Choosing N-representability conditions beyond P, Q and G: two C–C π bonds and one C–C σ bond of the molecule C=C1C=C1O with its C2–C4 bond stretched to 1.60 Å

The molecule C₄H₄O (SMILES C=C1C=C1O, with its heavy atoms numbered from the left), with its C2–C4 bond stretched from 1.44 to 1.60 Å. Bond lengths in Å: C1–C2 1.31; C2–C3 1.45; C3–C4 1.33. We keep 6 electrons in 6 atom-centred combinations of RHF/6-31G orbitals, and freeze the other 30. They are 1 = sp(C2→C3), 2 = sp(C3→C2), 3 = p(C3), 4 = p(C4), 5 = p(C1), 6 = p(C2).

H = Σ h_pq E_pq + ½ Σ (pq|rs)(E_pq E_rs − δ_qr E_ps), where E_pq = a_p†a_q + b_p†b_q, and a and b annihilate up and down electrons. Our bounds are for this finite model, defined by these rounded integrals, with h_pq = h_qp, (pq|rs) = (qp|rs) = (rs|pq) and all others zero. All energies are in millihartree.
h11 = −2520, h22 = −2386, h33 = −2110, h44 = −1721, h55 = −1603, h66 = −2272, h12 = −475, h34 = −158, h35 = 4, h36 = −107, h45 = 13, h46 = −89, h56 = −115
(11|11) = 822, (11|22) = 499, (11|33) = 373, (11|44) = 303, (11|55) = 309, (11|66) = 629, (22|22) = 800, (22|33) = 604, (22|44) = 329, (22|55) = 210, (22|66) = 378, (33|33) = 611, (33|44) = 330, (33|55) = 183, (33|66) = 310, (44|44) = 633, (44|55) = 178, (44|66) = 292, (55|55) = 598, (55|66) = 336, (66|66) = 646
(12|12) = 13, (13|13) = 2, (14|14) = 1, (15|15) = 2, (16|16) = 71, (23|23) = 63, (24|24) = 1, (26|26) = 2, (34|34) = 5, (35|35) = 1, (36|36) = 3, (46|46) = 2, (56|56) = 6
(11|12) = 11, (11|34) = 2, (11|35) = 3, (11|36) = 2, (11|46) = −2, (11|56) = −21, (22|12) = 8, (22|34) = −6, (22|35) = 8, (22|36) = 3, (22|45) = −1, (22|46) = 3, (22|56) = −10, (33|12) = −7, (33|34) = −2, (33|35) = 7, (33|36) = −4, (33|45) = −1, (33|46) = 3, (33|56) = −6, (44|12) = −1, (44|34) = −5, (44|36) = 3, (44|45) = 4, (44|46) = −2, (44|56) = −5, (55|12) = −4, (55|34) = 1, (55|35) = 7, (55|36) = −5, (55|45) = 3, (55|46) = −2, (55|56) = −10, (66|12) = −4, (66|34) = 4, (66|35) = 2, (66|36) = −5, (66|46) = −1, (66|56) = −13
(12|34) = 1, (12|35) = −1, (12|36) = 4, (12|46) = 1, (13|15) = −1, (13|16) = 6, (13|23) = 2, (13|26) = 2, (14|16) = −1, (15|16) = −7, (15|23) = −2, (16|23) = 18, (16|25) = 1, (16|26) = 3, (23|24) = −3, (23|25) = 1, (23|26) = 6, (34|46) = 1, (35|56) = −1, (36|46) = 1, (45|56) = −1

How cheaply can we bound the energy E of the lowest singlet to within 0.3? The variational 2-RDM (two-electron reduced density matrix) lower bound, or bootstrap, is a semidefinite program. Its unknowns are the one- and two-body moments (expectation values), and it minimizes ⟨H⟩ under conditions that the true state meets. The moments that it finds, the minimizer, need not be those of any state. They can be taken real, and averaged over spin rotations and the changes of orbitals' signs that leave H unchanged. We start with the sum rules ⟨N⟩ = 6, ⟨E_pq N⟩ = 6⟨E_pq⟩ and ⟨S²⟩ = 0, and with ⟨O†O⟩ ≥ 0 for every O that removes two electrons (the P condition), adds two (Q) or moves one (G). At each step we try further conditions, going on to larger ones, up to a limit, if none gains much. We shortlist them by their results, and from that list keep the cheapest that meets the target, or else the cheapest that gains at least half as much as the best.

For orbital 1, say, α1 = a1†a1, β1 = b1†b1, α1′ = 1 − α1, n1 = E11, q1 = n1 − 1, S1 is its spin, and s1 projects on single occupation. A configuration lists the number of electrons in each orbital. The upper bound comes from a trial state, here the lowest singlet eigenvector, at −8723.162. Its main configurations, with their weights rounded down, are 111111 22.4%, 201111 8.5%, 021111 7.6%, 112011 7.2%, 111120 7.2%, 111102 3.5%. Numbers are computed in floating point unless they are called proved. Proved bounds are rounded outwards. Unproved energies and gains can be off by 1 in their last digit, as we round them so that they add up. Working uses the printed numbers, an expectation value given without working uses the unrounded moments, and a 0 may be a small number rounded.

Step 1. P, Q and G give −8730.613, which leaves a gap of 7.451. We show a few of the moments, rounded, in units of 10⁻⁴. We mostly pick ones that differ a lot from the trial state's, or that a test below depends on.
moment | meaning | trial state | minimizer
q1q6 | excess electrons in sp(C2→C3) times excess electrons in p(C2) | −338 | −482
S1·S2 | spin correlation of sp(C2→C3) and sp(C3→C2) | −4291 | −4328
S1·S3 | spin correlation of sp(C2→C3) and p(C3) | −149 | −259
S1·S6 | spin correlation of sp(C2→C3) and p(C2) | 145 | 271
S2·S3 | spin correlation of sp(C3→C2) and p(C3) | 142 | 255
E63 | an electron from p(C3) to p(C2) | 3003 | 3099
E61² | a pair from sp(C2→C3) to p(C2) | −71 | −213
Against the trial state, the minimizer changes the terms of H that move no electrons by −12.92. Among the others, it saves most on moving an electron from p(C3) to p(C2) (−2.17), then a pair from sp(C2→C3) to p(C2) (−1.01), then an electron from p(C4) to p(C2) (−0.87).

To find the numbered tests, we scan thousands of simple inequalities at the minimizer, and pick a few that it breaks, favouring short ones with a large estimated gain.

Erdahl's T2 condition is ⟨O†O + OO†⟩ ≥ 0 for any sum O of products of a creator followed by two annihilators. The three-body terms cancel.
(1) This tests the spins and occupations of sp(C2→C3), sp(C3→C2) and p(C3) with the T2 operators u = b2†a1a2, v = b3†a1a3 and w = b5†a1a5, writing (u,v) for ⟨u†v + vu†⟩.
(u,u) = ⟨α1α2β2′ + α1′α2′β2⟩ = ⟨½ s2 + ⅔ S1·S2⟩ = ½(5773) + ⅔(−4328) ≈ 1.2
(v,v) = ⟨α1α3β3′ + α1′α3′β3⟩ = ⟨½ s3 + ⅔ S1·S3⟩ = ½(6536) + ⅔(−259) ≈ 3095
(w,w) = ⟨α1α5β5′ + α1′α5′β5⟩ = ⟨½ s5 + ⅔ S1·S5⟩ = ½(6556) + ⅔(−218) ≈ 3133
(u,v) = ⟨−a2†b3†b2a3⟩ = ⟨⅔ S2·S3⟩ = ⅔(255) = 170
(u,w) = ⟨−a2†b5†b2a5⟩ = ⟨⅔ S2·S5⟩ = ⅔(211) ≈ 141
(v,w) = ⟨−a3†b5†b3a5⟩ = ⟨⅔ S3·S5⟩ = ⅔(−185) ≈ −123
For O = 20u − v − w, (O,O) = 400(1.2) + 3095 + 3133 − 40(170) − 40(141) + 2(−123) = −5978, which is impossible. The trial state gives 2809.

(2) An odd number of electrons in sp(C2→C3), sp(C3→C2) and p(C2) leaves a net spin. With Y = q1 + q2 + q6 and T = S1 + S2 − S6, Y + 2Tz is odd, so its square is at least 1, and averaging over rotations gives 3Y² + 4T² ≥ 3.
⟨Y²⟩ = ⟨3 − s1 − s2 − s6 + 2 q1q2 + 2 q1q6 + 2 q2q6⟩ = 30000 − 5772 − 5773 − 6461 + 2(−4225) + 2(−482) + 2(473) = 3526
⟨T²⟩ = ⟨¾ s1 + ¾ s2 + ¾ s6 + 2 S1·S2 − 2 S1·S6 − 2 S2·S6⟩ = ¾(5772) + ¾(5773) + ¾(6461) + 2(−4328) − 2(271) − 2(−262) = 4830.5
⟨3Y² + 4T² − 3⟩ = 3(3526) + 4(4830.5) − 30000 = −100, which is impossible. The trial state gives 192.

T1 is like T2, but for products of three annihilators. Braces limit O to some orbitals. Three sets in braces give the orbitals for each of O's three factors. Doublet or quartet limits O to that spin. We can ask that a few orbitals have a positive reduced density matrix, with only the electron numbers and spins that the other orbitals can complete. Its higher moments are new unknowns, shared with any other condition on those orbitals.
A condition's cost is its number of Lagrange multipliers: one for an equation or inequality, and r(r + 1)/2 for each spin block with r rows, which makes 2034 for P, Q and G. Its least eigenvalue is that of its matrix at the current minimizer, in the moments' units, with a row for each distinct product of operators. Its gain is the rise in the bound when we add it and solve again. A density matrix has a row for each allowed state. Higher moments are chosen to make the least eigenvalue as large as possible, even where kept conditions share them.
To search for good orbitals for a type of condition, we estimate the gains of many choices, solve with up to three of the most promising, and list the best. Other candidates may just take the orbitals of a numbered test. In all we solve with 13 conditions, and list 6.
condition | cost | least eigenvalue | gain
T1 on {1,2,6} | 37 | −24 | 0.907
quartet T2 on {1,5,6}†{1,2}{2,6} | 45 | −14 | 0.656
T1 on {1}{1,6}{2,3,5} | 51 | −28 | 0.988
(2) for every choice of orbitals | 60 | – | 0.078
density matrix of {1,2,6} | 105 | −2.9 | 1.487
T2 on {2,3,5}†{1}{2,3,5} | 216 | −15 | 0.890
We keep T1 on {1,2,6}, and the gap falls to 6.544.

Step 2.
moment | meaning | trial state | minimizer
q1q3 | excess electrons in sp(C2→C3) times excess electrons in p(C3) | 412 | 507
S1·S2 | spin correlation of sp(C2→C3) and sp(C3→C2) | −4291 | −4317
S1·S3 | spin correlation of sp(C2→C3) and p(C3) | −149 | −254
S2·S3 | spin correlation of sp(C3→C2) and p(C3) | 142 | 254
E63 | an electron from p(C3) to p(C2) | 3003 | 3110

(3) This tests the amplitude for moving two electrons from sp(C3→C2) and p(C3) to sp(C2→C3) and p(C4) with the T2 operators u = E32a1, v = E31a2 and w = E42a2.
(u,u) = ⟨½ + ½ q1q2 − ½ q1q3 − ½ q2q3 − 2 S2·S3⟩ = 2380
(v,v) = ⟨½ + ½ q1q2 − ½ q1q3 − ½ q2q3 − 2 S1·S3⟩ = 3395
(w,w) = ⟨½ − ½ s2 − ½ q2q4⟩ = 2007
(u,v) = ⟨−¼ − ¼ q1q2 + ¼ q1q3 + ¼ q2q3 − S1·S2 + S1·S3 + S2·S3⟩ = 2874
(u,w) = ⟨−½ E12E43 − ½ E42E13⟩ = −1876
(v,w) = ⟨½ E42E13⟩ = −2098
For O = 11u − 8v + 2w, (O,O) = 121(2380) + 64(3395) + 4(2007) − 176(2874) + 44(−1876) − 32(−2098) = −7944, which is impossible. The trial state gives 5050. Mixing in 7944/12994 ≈ 61% of the trial state would repair it, so alone it can close at most that much of the gap.

(4) This tests the spins and occupations of sp(C2→C3), sp(C3→C2) and p(C3) with the T2 operators u = b1†a1a2, v = b3†a2a3 and w = b6†a2a6.
(u,u) = ⟨α1β1′α2 + α1′β1α2′⟩ = ⟨½ s1 + ⅔ S1·S2⟩ = ½(5763) + ⅔(−4317) = 3.5
(v,v) = ⟨α2α3β3′ + α2′α3′β3⟩ = ⟨½ s3 + ⅔ S2·S3⟩ = ½(6535) + ⅔(254) ≈ 3437
(w,w) = ⟨α2α6β6′ + α2′α6′β6⟩ = ⟨½ s6 + ⅔ S2·S6⟩ = ½(6464) + ⅔(−248) ≈ 3067
(u,v) = ⟨a1†b3†b1a3⟩ = ⟨−⅔ S1·S3⟩ = −⅔(−254) ≈ 169
(u,w) = ⟨a1†b6†b1a6⟩ = ⟨−⅔ S1·S6⟩ = −⅔(235) ≈ −157
(v,w) = ⟨−a3†b6†b3a6⟩ = ⟨⅔ S3·S6⟩ = ⅔(−480) = −320
For O = 20u − v + w, (O,O) = 400(3.5) + 3437 + 3067 − 40(169) + 40(−157) − 2(−320) = −4496, which is impossible. The trial state gives 3254.

We solve with 15 conditions, and list 8.
condition | cost | least eigenvalue | gain
(3) alone | 1 | – | 0.125
T2 on {3,4}†{2}{1,2} | 24 | −21 | 0.215
T1 on {4,5,6} | 37 | −26 | 0.370
T1 on {3,4}{3,4}{4,5,6} | 58 | −33 | 0.607
density matrix of {4,5,6} | 105 | −5.3 | 1.414
quartet T2 on {3,4,5}†{3,5,6}{4,5,6} | 171 | −43 | 1.552
density matrices of {3,4,5} and {3,4,6} | 210 | −4.2 | 1.243
T2 on {1,3,6}†{2}{1,3,6} | 216 | −16 | 0.482
We keep the density matrix of {4,5,6}, and the gap falls to 5.130.

Step 3.
moment | meaning | trial state | minimizer
S1·S2 | spin correlation of sp(C2→C3) and sp(C3→C2) | −4291 | −4317
S1·S6 | spin correlation of sp(C2→C3) and p(C2) | 145 | 239
S2·S3 | spin correlation of sp(C3→C2) and p(C3) | 142 | 242
S2·S6 | spin correlation of sp(C3→C2) and p(C2) | −152 | −253
E63 | an electron from p(C3) to p(C2) | 3003 | 3058

(5) This tests the spins and occupations of sp(C2→C3), sp(C3→C2) and p(C2) with the T2 operators u = b1†a1a2, v = b4†a2a4 and w = b6†a2a6.
(u,u) = ⟨α1β1′α2 + α1′β1α2′⟩ = ⟨½ s1 + ⅔ S1·S2⟩ = ½(5767) + ⅔(−4317) = 5.5
(v,v) = ⟨α2α4β4′ + α2′α4′β4⟩ = ⟨½ s4 + ⅔ S2·S4⟩ = ½(6448) + ⅔(−201) = 3090
(w,w) = ⟨α2α6β6′ + α2′α6′β6⟩ = ⟨½ s6 + ⅔ S2·S6⟩ = ½(6423) + ⅔(−253) ≈ 3043
(u,v) = ⟨a1†b4†b1a4⟩ = ⟨−⅔ S1·S4⟩ = −⅔(190) ≈ −127
(u,w) = ⟨a1†b6†b1a6⟩ = ⟨−⅔ S1·S6⟩ = −⅔(239) ≈ −159
(v,w) = ⟨−a4†b6†b4a6⟩ = ⟨⅔ S4·S6⟩ = ⅔(−102) = −68
For O = 20u + v + w, (O,O) = 400(5.5) + 3090 + 3043 + 40(−127) + 40(−159) + 2(−68) = −3243, which is impossible. The trial state gives 2808. So alone it can close at most 3243/6051 ≈ 54% of the gap.

We solve with 33 conditions, and list 12. From a long list like this one we also drop some at random, but never the best of all.
condition | cost | least eigenvalue | gain
(5) alone | 1 | – | 0.202
(5) with any coefficients | 6 | −8.4 | 0.233
T1 on {3,4,6} | 37 | −20 | 0.176
quartet T2 on {1,2,3,4,5,6}†{1,3}{2,3} | 171 | −14 | 0.325
quartet T2 on {3,4,5}†{3,5,6}{4,5,6} | 171 | −21 | 0.697
T1 on {4,6}{3,4,5}{3,5,6} | 181 | −27 | 0.888
density matrices of {1,2,3} and {3,4,6} | 210 | −2.1 | 0.868
T1 on {3,4,5,6} | 220 | −30 | 1.025
density matrices of {1,2,3}, {1,2,5} and {3,4,6} | 315 | −2.1 | 1.005
density matrices of {1,2,3}, {1,2,5}, {1,2,6} and {3,4,6} | 420 | −2.1 | 1.492
T1 on {1,2,3,4,6} | 875 | −35 | 2.019
quartet T2 on {1,2,3,5,6}†{1,3,4,6}{2,3,4,6} | 1275 | −26 | 2.260
We keep the density matrices of {1,2,3}, {1,2,5}, {1,2,6} and {3,4,6}, and the gap falls to 3.638.

Step 4.
moment | meaning | trial state | minimizer
q1q4 | excess electrons in sp(C2→C3) times excess electrons in p(C4) | −234 | −190
S1·S3 | spin correlation of sp(C2→C3) and p(C3) | −149 | −223
S1·S4 | spin correlation of sp(C2→C3) and p(C4) | 132 | 191
S2·S6 | spin correlation of sp(C3→C2) and p(C2) | −152 | −222
E64 | an electron from p(C4) to p(C2) | 2290 | 2335
Against the trial state, the minimizer changes the terms of H that move no electrons by −6.07. Among the others, it saves most on moving an electron from p(C4) to p(C2) (−0.75), then an electron from p(C3) to p(C2) (−0.52), then a pair from sp(C2→C3) to p(C2) (−0.50).

(6) This tests the amplitude for moving two electrons from sp(C3→C2) and p(C3) to sp(C2→C3) and p(C4) with the T2 operators u = E41a2, v = E42a1, w = E31a1 and x = E61a1.
(u,u) = ⟨½ + ½ q1q2 − ½ q1q4 − ½ q2q4 − 2 S1·S4⟩ = 2503
(v,v) = ⟨½ + ½ q1q2 − ½ q1q4 − ½ q2q4 − 2 S2·S4⟩ = 3247
(w,w) = ⟨½ − ½ s1 − ½ q1q3⟩ = 1898
(x,x) = ⟨½ − ½ s1 − ½ q1q6⟩ = 2336
(u,v) = ⟨−¼ − ¼ q1q2 + ¼ q1q4 + ¼ q2q4 − S1·S2 + S1·S4 + S2·S4⟩ = 2870
(u,w) = ⟨−½ E12E43 − ½ E42E13⟩ = −1919
(u,x) = ⟨−½ E21E64 − ½ E61E24⟩ = −730
(v,w) = ⟨½ E42E13⟩ = −2111
(v,x) = ⟨½ E61E24⟩ = −590
(w,x) = ⟨−½ E63q1⟩ = 59
For O = 11u − 8v + 2w + x, (O,O) = 121(2503) + 64(3247) + 4(1898) + 2336 − 176(2870) + 44(−1919) + 22(−730) − 32(−2111) − 16(−590) + 4(59) = −7789, which is impossible. The trial state gives 4206. So alone it can close at most 7789/11995 ≈ 65% of the gap.

(7) This tests the amplitude for moving a pair from sp(C2→C3) to p(C4) with the T2 operators u = a4†a1a2, v = b1†a2b4 and w = b4†b1a2.
(u,u) = ⟨α1α2α4′ + α1′α2′α4⟩ = ⟨¼ + ¼ q1q2 − ¼ q1q4 − ¼ q2q4 + ⅓ S1·S2 − ⅓ S1·S4 − ⅓ S2·S4⟩ = 5
(v,v) = ⟨β1′α2β4 + β1α2′β4′⟩ = ⟨¼ − ¼ q1q2 − ¼ q1q4 + ¼ q2q4 + ⅓ S1·S2 − ⅓ S1·S4 − ⅓ S2·S4⟩ = 2216
(w,w) = ⟨β1α2β4′ + β1′α2′β4⟩ = ⟨¼ + ¼ q1q2 − ¼ q1q4 − ¼ q2q4 − ⅓ S1·S2 − ⅓ S1·S4 + ⅓ S2·S4⟩ = 2752
(u,v) = ⟨−a4†b4†b1a1⟩ = ⟨−½ E41²⟩ = 86
(u,w) = ⟨a1†b4†b1a4⟩ = ⟨−⅔ S1·S4⟩ = −127
(v,w) = 0
For O = 20u − v + w, (O,O) = 400(5) + 2216 + 2752 − 40(86) + 40(−127) − 2(0) = −1552, which is impossible. The trial state gives 4137.

We solve with 13 conditions, and list 8.
condition | cost | least eigenvalue | gain
(6) alone | 1 | – | 0.183
density matrix of {3,5,6} | 105 | −1.8 | 0.395
density matrix of {1,2,4} | 105 | −1.4 | 0.319
quartet T2 on {1,2,3,6}†{1,5,6}{2,5,6} | 300 | −15 | 0.136
density matrices of {1,2,4}, {1,3,4}, {3,4,5} and {3,5,6} | 420 | −1.9 | 1.026
T1 on {2,3,4,5,6} | 875 | −23 | 0.918
T1 on {5,6}{1,3,4,6}{1,2,3,5,6} | 1171 | −38 | 1.083
quartet T2 on {1,2,3,5,6}†{1,3,4,6}{2,3,4,6} | 1275 | −22 | 1.217
We keep the density matrices of {1,2,4}, {1,3,4}, {3,4,5} and {3,5,6}, and the gap falls to 2.612.

Step 5.
moment | meaning | trial state | minimizer
S1·S3 | spin correlation of sp(C2→C3) and p(C3) | −149 | −219
S2·S3 | spin correlation of sp(C3→C2) and p(C3) | 142 | 205
S2·S6 | spin correlation of sp(C3→C2) and p(C2) | −152 | −208
E64 | an electron from p(C4) to p(C2) | 2290 | 2337
E61² | a pair from sp(C2→C3) to p(C2) | −71 | −143

We solve with 12 conditions, and list 6.
condition | cost | least eigenvalue | gain
T1 on {3,4,5,6} | 220 | −10 | 0.159
density matrices of {1,3,5}, {1,3,6} and {1,4,5} | 315 | 33 | 0.000
density matrix of {1,2,3,6} | 860 | −1.0 | 1.191
quartet T2 on {1,2,3,5,6}†{1,3,4,6}{2,3,4,6} | 1275 | −20 | 0.591
quartet T2 on {1,2,3,4,6}†{1,3,5,6}{2,3,5,6} | 1275 | −23 | 0.525
T1 on {2,3,4}{2,3,5}{1,3,4,5,6} | 1312 | −22 | 0.741
We keep the density matrix of {1,2,3,6}, and the gap falls to 1.421.

Step 6.
moment | meaning | trial state | minimizer
S1·S3 | spin correlation of sp(C2→C3) and p(C3) | −149 | −171
S2·S3 | spin correlation of sp(C3→C2) and p(C3) | 142 | 163
S2·S6 | spin correlation of sp(C3→C2) and p(C2) | −152 | −169
E63 | an electron from p(C3) to p(C2) | 3003 | 3023
E64 | an electron from p(C4) to p(C2) | 2290 | 2314

We solve with 18 conditions, and list 9.
condition | cost | least eigenvalue | gain
density matrix of {1,3,5} | 105 | 33 | 0.000
density matrices of {1,3,5}, {1,4,5}, {1,4,6} and {1,5,6} | 420 | 0.09 | 0.000
T1 on {1,3,4,5,6} | 875 | −8.1 | 0.160
quartet T2 on {1,2,3,4,6}†{2,4,5,6}{3,4,5,6} | 1275 | −17 | 0.226
T1 on {2,3,5}{1,4,5,6}{2,3,4,5} | 1312 | −33 | 0.273
T1 on {2,3,4}{2,3,5}{1,3,4,5,6} | 1312 | −17 | 0.269
density matrices of {1,3,4,6} and {3,4,5,6} | 1720 | −0.42 | 1.115
all of T1 | 2695 | −41 | 0.517
quartet T2 on {1,3,4,5,6}†{1,3,4,5,6}{2,3,4,5,6} | 2850 | −37 | 0.424
We keep the density matrices of {1,3,4,6} and {3,4,5,6}, and the gap falls to 0.306.

Step 7.
moment | meaning | trial state | minimizer
q1q6 | excess electrons in sp(C2→C3) times excess electrons in p(C2) | −338 | −351
q2q6 | excess electrons in sp(C3→C2) times excess electrons in p(C2) | 335 | 347
S2·S5 | spin correlation of sp(C3→C2) and p(C1) | 134 | 137
E61² | a pair from sp(C2→C3) to p(C2) | −71 | −81
E51E61 | electrons from sp(C2→C3) to p(C1) and from sp(C2→C3) to p(C2) | 35 | 48
Against the trial state, the minimizer changes the terms of H that move no electrons by −0.73. Among the others, it saves most on moving a pair from sp(C2→C3) to p(C2) (−0.07).

A triangle inequality says that the probabilities of an occupation pattern on three spin orbitals and of its opposite have a nonnegative sum.
We solve with 10 conditions, and list 5.
condition | cost | least eigenvalue | gain
all triangle inequalities | 440 | 2.7 | 0.000
quartet T2 on {1,2,3,4,5,6}†{1,5,6}{2,5,6} | 666 | −20 | 0.033
density matrix of {1,2,5,6} | 860 | −1.3 | 0.104
T1 on {1,2,3,5,6} | 875 | −24 | 0.034
all of T1 | 2695 | −29 | 0.095
We keep quartet T2 on {1,2,3,4,5,6}†{1,5,6}{2,5,6}, and the gap falls to 0.273.

T2′ extends T2 by letting each of its two squares add its own single annihilators, on any of the same orbitals, to O.
These seven additions cost 4228, and meet the target. Leaving out each addition in turn would lose 0.000, 0.000, 0.000, 0.000, 0.926, 1.087 and 0.033. So the density matrices of {1,2,3}, {1,2,5}, {1,2,6} and {3,4,6}, the costliest that the target can spare, could now be dropped, which would save 420 and leave a gap of 0.273. For comparison, P, Q and G would leave 1.161 with all of T1 at a cost of 2695, or 0.119 with all of T2′ at a cost of 30201.

For the conditions that we kept, the Lagrange multipliers write H as a constant plus terms with nonnegative expectation values (a sum-of-squares certificate, too long to print). Rounding them and the trial state, checking in exact arithmetic and rounding the result outwards proves −8723.437 ≤ E ≤ −8723.162.
Evaluating the certificate in the trial state shows where the remaining gap is, rounded so as to add up: 0.022 in P, 0.007 in Q, 0.161 in G, 0.001 in the density matrix of {4,5,6}, 0.001 in the density matrices of {1,2,4}, {1,3,4}, {3,4,5} and {3,5,6}, 0.020 in the density matrix of {1,2,3,6}, 0.034 in the density matrices of {1,3,4,6} and {3,4,5,6} and 0.027 in quartet T2 on {1,2,3,4,5,6}†{1,5,6}{2,5,6}. The other conditions have under 0.001 each.